¹⁹F in Elliott's model with Majorana exchange and pairing: Casimir bounds

¹⁹F is modelled as one proton and two neutrons in the sd shell, a finite basis of six oscillator orbitals, outside ¹⁶O. In MeV,
H = −0.05 Q·Q − 0.5 M − 0.4 P,
where Q = Σ √(16π/5) r²Y₂ is Elliott's quadrupole operator within the shell (oscillator length 1), M sums the exchange of positions over all pairs, and P is isovector pairing, which has the eigenvalue 6 on one fully coherent L = S = 0 pair. Bound the ground-state energy E.

After allowing for any numerical error, bounds are rounded outwards (lower ones down, upper ones up). Gaps come from the printed numbers.

E is at least the sum of the terms' separate minima, which group theory bounds. Q·Q = 4C − 3L(L + 1) ≤ 4C, with the SU(3) Casimir C = λ² + μ² + λμ + 3λ + 3μ. The orbital symmetry is a Young diagram of 3 boxes, with at most four columns (for the four spin–isospin states). Its greatest C comes from giving its rows to orbitals (n_z, n_x, n_y) in an extreme order, with λ = Σ(n_z − n_x) and μ = Σ(n_x − n_y). For [3],
3·(2,0,0) = (6, 0, 0), so (λ, μ) = (6, 0) and C = 54.
M is fixed by the diagram, as pairs in a row minus pairs in a column: 3 − 0 = 3.
The three diagrams are:
diagram | quanta | (λ, μ) | C | M | −0.2 C − 0.5 M
[3] | (6, 0, 0) | (6, 0) | 54 | 3 | −12.3
[2 1] | 2·(2,0,0) + (1,1,0) = (5, 1, 0) | (4, 1) | 36 | 0 | −7.2
[1 1 1] | (2,0,0) + (1,1,0) + (1,0,1) = (4, 1, 1) | (3, 0) | 18 | −3 | −2.1

The SO(5) quasi-spin Casimir gives P = (3 − v)(27 − v)/8 + [t(t + 1) − T(T + 1)]/2, when v nucleons of isospin t are unpaired. For T ≥ 1/2, its greatest values are 13/2 at (v, t, T) = (1, 1/2, 1/2), 5 at (1, 1/2, 3/2), 0 at (3, 1/2, 1/2) and 0 at (3, 3/2, 3/2). Together, E ≥ −12.3 − 0.4·(13/2) = −14.9 MeV.

The density-matrix conditions DQG (⟨O†O⟩ ≥ 0 for O quadratic in the nucleon operators) and T1, T2 (⟨O†O + OO†⟩ ≥ 0 for cubic O), averaged over isospin with ⟨T²⟩ ≥ 3/4, treat the terms together. The caps Q·Q ≤ 216, M ≤ 3 and P ≤ 13/2 can be added to them. Gaps to the best upper bound are shares of the quadrupole energy's cap, 10.8 MeV, and the relaxations' means are uncertified.
method | bound | gap | ⟨Q·Q⟩ | ⟨M⟩ | ⟨P⟩ | time
separate minima | ≥ −14.90 | 9.2% | – | – | – | –
DQG | ≥ −15.70 | 17% | 212.51 | 3.00 | 8.93 | 70 ms
DQG, caps | ≥ −14.90 | 9.2% | 216.00 | 3.00 | 6.50 | 70 ms
DQG, T1, T2 | ≥ −15.37 | 14% | 212.45 | 3.00 | 8.10 | 0.9 s
DQG, T1, T2, caps | ≥ −14.90 | 9.2% | 215.99 | 3.00 | 6.50 | 0.8 s
Hartree–Fock | ≤ −11.21 | – | 182.40 | 3.00 | 1.50 | 80 ms
diagonalization | ≤ −13.91 | – | 212.76 | 2.93 | 4.51 | 10 ms

The DQG optimum exceeds P's cap by 2.43. Adding one cap alone raises its bound to −14.91 for P, and the others change nothing to these digits. With T1 and T2, the optimum exceeds P's cap by 1.6. In the best trial state, the terms fall short of their caps by 0.05·(216 − 212.76) ≈ 0.16 MeV (Q·Q), 0.5·(3 − 2.93) ≈ 0.04 MeV (M) and 0.4·(6.5 − 4.51) ≈ 0.80 MeV (P). In all, −14.90 ≤ E ≤ −13.91 MeV. Any other diagram raises the separate minima by at least 5.1, and E is at most 0.99 above them, so the ground state has weight at least 1 − 0.99/5.1 ≥ 0.80 in [3].